The 3dδ level of an electron and the charges 3 and −2 at R = 10 bohr

An electron in ℝ³ has H = −½Δ − 3/r_A + 2/r_B in atomic units, with A and B fixed 10 apart. In ξ = (r_A+r_B)/10 and η = (r_B−r_A)/10, 3dδ has axial angular momentum m = 2, no node in ξ and no node in η. We enclose the 3dδ eigenvalue E.

Bounds are rounded outwards (lower ones down, upper ones up). Gaps and percentages come from the printed numbers, unless stated otherwise.

At R = 0 the level is the 3d state of charge 1, at −1/18. At large R, 3dδ becomes A's n = 3 parabolic state with n₁ = 0, n₂ = 0, at −1/2. The multipole series −1/2 + 2/R − 8/R³ estimates −0.3080, without proof.

With E = −(1/50)p², 2r_Ar_B(H−E) splits into
X = −∂(ξ²−1)∂ + 4/(ξ²−1) + p²(ξ²−1) − 10ξ on ξ > 1 and Y = −∂(1−η²)∂ + 4/(1−η²) + p²(1−η²) − 50η on |η| < 1.
Let α be X's lowest eigenvalue, and β Y's lowest. Both grow with p, and they cancel at the p of 3dδ. So any p and λ with α ≥ λ ≥ −β prove E ≥ −(1/50)p², and the reverse inequalities prove the reverse.

For a lower bound take p = 3.95 and λ = 12.9, and put ν = 10/2p = 100/79 and x = 7.9(ξ−1). Expand in Laguerre functions, f = x e^(−x/2) Σ cₖLₖ⁽²⁾(x), whose squared norms go as the binomials C(k+2,2). X is the diagonal 15.8(k+3/2) − ν(ν−1) − 10, plus D†D with D = x d/dx + x/2 − 21/79, minus 15.8/(x+15.8). D†D is a sum of squares that link neighbouring k. The last term is −1 plus more squares, since f²x/(x+15.8) is the minimum of (f−d)² + xd²/15.8 over a second series d with coefficients dₖ. Dropping the squares that reach k ≥ 2 can only lower X − 12.9. It leaves a diagonal tail ≥ 31.0 and this form, exact in the proof and rounded here:
−0.5365c₀² + 45.79c₁² + (−0.7342c₀ + 3c₁)² + (c₀ − d₀)² + 3(c₁ − d₁)² + 0.1899(d₀ − d₁)².
Gaussian elimination, here and below on the exact form, gives the pivots 1.19 (d₀), 0.162 (c₀), 3.00 (d₁), 19.0 (c₁). Each negative one counts an eigenvalue under λ, and with no negative pivot, α ≥ 12.9.

On series Σ (2l+1)uₗPₗ⁽²⁾(η) of associated Legendre functions, Y + 12.9 has the form Σ C(l+2,4)[(2l+1)(l²+l−37.1)uₗ² + 50(l+3)(uₗ−uₗ₊₁)² + 15.6025(l+3)(l+4)(uₗ−uₗ₊₂)²/(2l+3)]. Dropping the squares that reach l ≥ 10 leaves a tail ≥ 72.9 and this symmetric 8×8 band matrix:
l | diagonal | to l+1 | to l+2 | pivot
2 | 161.4 | −250 | −66.87 | 161
3 | 1236 | −1500 | −364.1 | 848
4 | 5700 | −5250 | −1191 | 2641
5 | 19905 | −14000 | −3024 | 6394
6 | 57704 | −31500 | −6553 | 13659
7 | 145966 | −63000 | −12721 | 30945
8 | 309646 | −115500 | – | 89754
9 | 459904 | – | – | 206769
With no negative pivot, β ≥ −12.9 and E ≥ −(1/50)(3.95)² ≥ −0.3121.

For an upper bound keep every square, but set the coefficients with k ≥ 2 or l ≥ 10 to zero, which can only raise α and β. At p = 3.93, λ = 12.9 and ν = 500/393, X − 12.9 gives
−0.6664c₀² + 45.16c₁² + (−0.7277c₀ + 3c₁)² + 3(−1.728c₁)² + (c₀ − d₀)² + 3(c₁ − d₁)² + 0.1908(d₀ − d₁)² + 0.7634d₁²,
which is about −0.32 at (d₀, c₀, d₁, c₁) = (12, 15, 1, 1), so α < 12.9. Y + 12.9 gives Σ C(l+2,4)[(2l+1)(l²+l−37.1)uₗ² + 50(l+3)(uₗ−uₗ₊₁)² + 15.4449(l+3)(l+4)(uₗ−uₗ₊₂)²/(2l+3)], which is about −21182 at (u₂, u₃, u₄, u₅, u₆, u₇, u₈, u₉) = (500, 286, 138, 57, 20, 6, 2, 0). So β < −12.9 and E < −0.3088.

Keeping N Laguerre and L Legendre terms, and tuning p, gives these bounds on E. The spreads are the distances between the two bounds on α, and on β, at the true p.
N | L | α spread | β spread | lower | upper | gap/(−E) | time
0 | 0 | – | – | −1.67 | none | – | 7 ms
2 | 2 | 0.02 | 41 | −1.27 | −0.15 | 361% | 10 ms
2 | 4 | 0.02 | 14 | −0.657 | −0.281 | 121% | 9 ms
2 | 6 | 0.02 | 1 | −0.330 | −0.308 | 7.1% | 9 ms
2 | 8 | 0.02 | 0.02 | −0.31086 | −0.31030 | 0.18% | 7 ms
3 | 10 | 0.0006 | 0.0001 | −0.310376 | −0.310363 | 0.0042% | 8 ms
4 | 12 | 3×10⁻⁵ | 3×10⁻⁷ | −0.31036573 | −0.31036528 | 0.00014% | 8 ms
5 | 12 | 2×10⁻⁶ | 3×10⁻⁷ | −0.310365393 | −0.310365363 | 9.7×10⁻⁶% | 9 ms
The first row, with no squares, solves 6p + 5/p − 25/p² = 55. With long cuts but one whole group of squares omitted, the bound is −0.572 without 50(1−η) (84% too low), −0.496 without p²(1−η²) (60% too low), −0.3177 without D†D (2.4% too low) and −0.3126 without the differences of the dₖ (0.72% too low). The estimate −0.3080 was 0.76% too high.

Uncertified, the eigenfunctions of X and Y for 3dδ have ⟨ξ⟩ = 1.353, ⟨ξ²⟩ = 1.874, ⟨η⟩ = 0.749 and ⟨η²⟩ = 0.581. So ⟨1/r_A⟩ = (1/5)(1.353 + 0.749)/(1.874 − 0.581) = 0.325, ⟨1/r_B⟩ = (1/5)(1.353 − 0.749)/(1.874 − 0.581) = 0.0934. Their unrounded values give ⟨−½Δ⟩ = 0.478 and, by the virial theorem, dE/dR = −0.017.

Going through the united atom's n = 3 shell, cuts that reach a gap of 0.01% before rounding give:
level | ξ, η nodes | p | N | L | E
3sσ | 2, 0 | 4.2 | 7 | 10 | [−0.34826, −0.34824]
3pσ | 1, 1 | 3.9 | 4 | 12 | [−0.31094, −0.31092]
3pπ | 1, 0 | 4.1 | 5 | 10 | [−0.33204, −0.33202]
3dσ | 0, 2 | 3.4 | 2 | 13 | [−0.23432, −0.23430]
3dπ | 0, 1 | 3.7 | 2 | 11 | [−0.28102, −0.28099]
3dδ | 0, 0 | 3.9 | 3 | 10 | [−0.31038, −0.31036]
This proves 3sσ < 3pπ < 3pσ < 3dδ < 3dπ < 3dσ.